A ladder of bounds on the lowest ¹A₁, ³B₂ and ¹B₂ levels of BHe₂⁷⁺ (isosceles triangle with apex angle 120°, R = 0.8 bohr)

Two electrons move in the continuum around fixed nuclei: He(1) and He(2) are each a distance R from B, at an angle of 120°, where R = 0.8. In atomic units Ĥ = h₁ + h₂ + 1/r₁₂, with h = −∇²/2 − 2/r_He(1) − 5/r_B − 2/r_He(2). Energies omit the nuclear repulsion, 2·10/0.8 + 4/1.3856 ≈ 27.887. The point group is C2v, with He(1) at (0, 0.69, −0.22), B at (0, 0, 0.18) and He(2) at (0, −0.69, −0.22). In each of the sectors ¹A₁ (totally symmetric), ³B₂ (transforming like y) and ¹B₂, the levels are E₀ ≤ E₁ ≤ …, with each multiplet counted once. Enclose E₀.

Bounds are rounded outwards (lower ones and ρ down, upper ones up). Percentage gaps come from the printed numbers.

The simplest bound unites the centres. With the hydrogen-like g_A = −∇²/2 − 9/r_A, h = (2/9)g_He(1) + (5/9)g_B + (2/9)g_He(2), so dropping the repulsion and filling each g's shells gives at least −81 for singlets (1s²) and −50.625 for triplets (1s 2s). The states of h below −3.1 are counted by the eigenvalues above 1 of its Birman–Schwinger kernel. Expanding that in 1518 Sturmians, with a bound on the rest, shows that eigenvalue number 15 is at most 0.943, so there are only 14: 7×a₁ + 3×b₂ + 3×b₁ + a₂. Gaussian orbitals |i⟩ approximate those, and 5×a₁ + 3×b₂ + a₂ + 2×b₁ more, marked °, allow for correlation. Bounds on their residuals prove h ≥ Σ eᵢ|i⟩⟨i| − 3.1(1 − P), where P projects on all 25. These are the main ones used below, with their radius about the centre of charge, their mean inverse distance from each kind of centre (which shows where they sit) and their e:

orbital | √⟨r²⟩ | ⟨1/r_He(1)⟩ | ⟨1/r_B⟩ | e
1a₁ | 0.382 | 1.28 | 4.97 | −17.547
1b₂ | 0.818 | 1.73 | 1.46 | −8.881
2a₁ | 0.830 | 1.60 | 1.67 | −8.492
3a₁ | 1.0 | 0.95 | 1.49 | −6.492
4a₁ | 1.2 | 1.07 | 0.97 | −4.809
2b₂ | 1.2 | 1.03 | 1.06 | −4.675
3b₂ | 1.7 | 0.78 | 0.79 | −3.994
4b₂° | 1.1 | 1.40 | 1.70 | −1.972

¹A₁ has 12·13/2 (a₁⊗a₁) + 6·7/2 (b₂⊗b₂) + 5·6/2 (b₁⊗b₁) + 2·3/2 (a₂⊗a₂) = 117 configurations. ³B₂ has 12·6 (a₁⊗b₂) + 5·2 (b₁⊗a₂) = 82 configurations. ¹B₂ has 12·6 (a₁⊗b₂) + 5·2 (b₁⊗a₂) = 82 configurations. Without repulsion a configuration has its bare energy, the sum of its e. A state with an electron outside P is only known to lie above −17.547 − 3.1 = −20.647, a ceiling on every bound from these orbitals. Bazley's projection restores part of the repulsion: by Cauchy–Schwarz, 1/r₁₂ is at least the operator that is (Q r₁₂ Q)⁻¹ on a set Q of configurations and 0 elsewhere, so that replacement lowers every level.

Alone in Q, a configuration is lifted by 1/⟨r₁₂⟩, which is less than its true ⟨1/r₁₂⟩, while the others stay at their bare energies. The lowest few are:

sector | configuration | bare | ⟨r₁₂⟩ | bare + 1/⟨r₁₂⟩ | ⟨1/r₁₂⟩
¹A₁ | (1a₁)² | −17.547 − 17.547 = −35.094 | 0.4405 | −32.82 | 3.10
¹A₁ | 1a₁ 2a₁ | −17.547 − 8.492 = −26.039 | 0.8589 | −24.87 | 1.62
¹A₁ | 1a₁ 3a₁ | −17.547 − 6.492 = −24.039 | 0.9378 | −22.97 | 1.47
¹A₁ | 1a₁ 4a₁ | −17.547 − 4.809 = −22.356 | 1.230 | −21.54 | 0.972
³B₂ | 1a₁ 1b₂ | −17.547 − 8.881 = −26.428 | 0.8921 | −25.31 | 1.30
³B₂ | 1a₁ 2b₂ | −17.547 − 4.675 = −22.222 | 1.197 | −21.39 | 0.999
³B₂ | 1a₁ 3b₂ | −17.547 − 3.994 = −21.541 | 1.662 | −20.94 | 0.740
³B₂ | 1a₁ 4b₂° | −17.547 − 1.972 = −19.519 | 1.039 | −18.56 | 1.38
¹B₂ | 1a₁ 1b₂ | −17.547 − 8.881 = −26.428 | 0.8127 | −25.20 | 1.55
¹B₂ | 1a₁ 2b₂ | −17.547 − 4.675 = −22.222 | 1.184 | −21.38 | 1.07
¹B₂ | 1a₁ 3b₂ | −17.547 − 3.994 = −21.541 | 1.651 | −20.94 | 0.808
¹B₂ | 1a₁ 4b₂° | −17.547 − 1.972 = −19.519 | 1.013 | −18.53 | 1.68

With Q made of all configurations of the lowest orbitals (9.7 s in all), each sector's first two levels are bounded as follows:

orbitals | size of Q in ¹A₁ | E₀ ≥ | E₁ ≥ | size of Q in ³B₂ | E₀ ≥ | E₁ ≥ | size of Q in ¹B₂ | E₀ ≥ | E₁ ≥
1 | 1 | −32.825 | −26.039 | 0 | −26.428 | −22.222 | 0 | −26.428 | −22.222
2 | 2 | −32.817 | −26.039 | 1 | −25.308 | −22.222 | 1 | −25.198 | −22.222
3 | 4 | −32.744 | −24.805 | 2 | −25.299 | −22.222 | 2 | −25.191 | −22.222
4 | 5 | −32.739 | −24.803 | 2 | −25.299 | −22.222 | 2 | −25.191 | −22.222
6 | 12 | −32.699 | −24.797 | 4 | −25.289 | −22.222 | 4 | −25.185 | −22.222
9 | 20 | −32.690 | −24.767 | 11 | −25.278 | −21.541 | 11 | −25.167 | −21.541
14 | 41 | −32.665 | −24.741 | 24 | −25.249 | −21.374 | 24 | −25.129 | −21.356
19 | 68 | −32.644 | −24.722 | 44 | −25.237 | −21.307 | 44 | −25.099 | −21.275
25 | 117 | −32.410 | −24.581 | 82 | −25.179 | −21.297 | 82 | −25.011 | −21.267

For a normalized ψ of K symmetrized correlated Gaussians, λ = ⟨Ĥ⟩ is an upper bound and r = (Ĥ − λ)ψ is the residual. If λ < ρ ≤ E₁, then (Ĥ − E₀)(Ĥ − ρ) ≥ 0, which gives Temple's E₀ ≥ λ − ‖r‖²/(ρ − λ). Even with half its kinetic energy, h is certified to stay above −32. So with T the electrons' kinetic energy and any s > 0, Ĥ + c ≥ (T + s)/2 for c = 64 + s/2. Dividing the product by Ĥ + c discounts the residual's short wavelengths, and gives the weighted bound E₀ ≥ λ − μ(ρ + c)/(ρ − λ) for a certified μ ≥ 2⟨r|(T + s)⁻¹|r⟩. Both norms are rounded up far enough to cover the rounding of λ.

¹A₁ has ρ = −24.581, s = 20 and c = 74:

K | λ | ‖r‖² | μ | Temple's bound | weighted bound | seconds
2 | −31.583 | 298 | 1.13 | −74.2 | −39.559 | 0.07
4 | −31.978 | 205 | 0.322 | −59.7 | −34.130 | 0.1
8 | −32.108 | 104 | 0.0737 | −46.0 | −32.592 | 0.3
16 | −32.1364 | 46.2 | 0.0104 | −38.26 | −32.2045 | 0.5
32 | −32.14053 | 19.0 | 0.00114 | −34.66 | −32.14799 | 1.0
64 | −32.140949 | 6.22 | 9.20×10⁻⁵ | −32.964 | −32.141551 | 2.9
128 | −32.1409812 | 3.56 | 8.89×10⁻⁶ | −32.612 | −32.1410394 | 9.4

In the last row ρ − λ = 7.5599812, so the weighted bound subtracts 8.89×10⁻⁶·49.419/7.5599812 ≤ 0.0000582.

³B₂ has ρ = −21.297, s = 20 and c = 74:

K | λ | ‖r‖² | μ | Temple's bound | weighted bound | seconds
4 | −24.926 | 130 | 0.323 | −60.8 | −29.617 | 0.07
8 | −25.104 | 80.5 | 0.102 | −46.3 | −26.517 | 0.1
16 | −25.147 | 37.9 | 0.0185 | −35.00 | −25.401 | 0.4
32 | −25.1558 | 18.5 | 0.00300 | −29.96 | −25.1968 | 0.9
64 | −25.15697 | 6.77 | 0.000277 | −26.92 | −25.16076 | 2.7
128 | −25.157070 | 2.71 | 3.30×10⁻⁵ | −25.860 | −25.157521 | 9.0
256 | −25.1570814 | 1.65 | 6.41×10⁻⁶ | −25.585 | −25.1571690 | 37

In the last row ρ − λ = 3.8600814, so the weighted bound subtracts 6.41×10⁻⁶·52.703/3.8600814 ≤ 0.0000876.

¹B₂ has ρ = −21.267, s = 20 and c = 74:

K | λ | ‖r‖² | μ | Temple's bound | weighted bound | seconds
4 | −24.746 | 133 | 0.313 | −63.0 | −29.491 | 0.1
8 | −24.901 | 82.9 | 0.107 | −47.8 | −26.454 | 0.3
16 | −24.944 | 35.1 | 0.0235 | −34.49 | −25.282 | 0.6
32 | −24.9547 | 18.0 | 0.00318 | −29.84 | −25.0002 | 1.1
64 | −24.95601 | 7.23 | 0.000323 | −26.92 | −24.96063 | 3.3
128 | −24.956122 | 3.56 | 3.84×10⁻⁵ | −25.922 | −24.956671 | 12
256 | −24.956134 | 1.89 | 7.08×10⁻⁶ | −25.469 | −24.956236 | 41

In the last row ρ − λ = 3.689134, so the weighted bound subtracts 7.08×10⁻⁶·52.733/3.689134 ≤ 0.000102.

Here are the lower bounds together. In brackets is each one's gap to the best upper bound, relative to the ionization energy (the ion's ground energy, from a separate trial function, less this level's upper bound: −17.544 + 32.140 = 14.596 for ¹A₁, −17.544 + 25.157 = 7.613 for ³B₂, −17.544 + 24.956 = 7.412 for ¹B₂).

method | ¹A₁ | ³B₂ | ¹B₂
united centres | −81 (335%) | −50.625 (335%) | −81 (756%)
bare | −35.094 (20%) | −26.428 (17%) | −26.428 (20%)
Bazley, one configuration | −32.825 (4.7%) | −25.308 (2.0%) | −25.198 (3.3%)
Bazley, 25 orbitals | −32.410 (1.8%) | −25.179 (0.29%) | −25.011 (0.74%)
Temple | −32.612 (3.2%) | −25.585 (5.6%) | −25.469 (6.9%)
weighted | −32.1410394 (0.00040%) | −25.1571690 (0.0012%) | −24.956236 (0.0014%)
E₀ ∈ | [−32.1410394, −32.1409812] | [−25.1571690, −25.1570814] | [−24.956236, −24.956134]

³B₂ − ¹A₁ is in [6.9838122, 6.9839580], and the first row whose bound on ³B₂ proves that order is "bare". ¹B₂ − ¹A₁ is in [7.1847452, 7.1849054], and the first row whose bound on ¹B₂ proves that order is "bare". Adding at least 27.886 for the centres puts ¹A₁ above −4.256, at least 17.716 above separated ground-state B³⁺ + He²⁺ + He²⁺ (at most −(5 − 5/16)² ≤ −21.972, by a screened 1s² trial function). Adding at least 27.886 for the centres puts ³B₂ above 2.728, at least 17.228 above separated ground-state B⁴⁺ + He⁺ + He²⁺ (−25/2 − 2 = −14.5). The lowest triplet is ³B₂, as the same methods give ³A₁ ≥ −24.833, ³B₁ ≥ −23.318 and ³A₂ ≥ −21.025. The last trial functions have these means, which are not bounds (Σ runs over the electrons, and equivalent centres are averaged):

state | kinetic energy | r₁₂ | 1/r₁₂ | Σ1/r_He(1) | Σ1/r_B
¹A₁ | 21.870 | 0.486 | 2.791 | 2.571 | 9.304
³B₂ | 17.060 | 0.933 | 1.236 | 2.993 | 6.297
¹B₂ | 17.267 | 0.883 | 1.392 | 2.982 | 6.337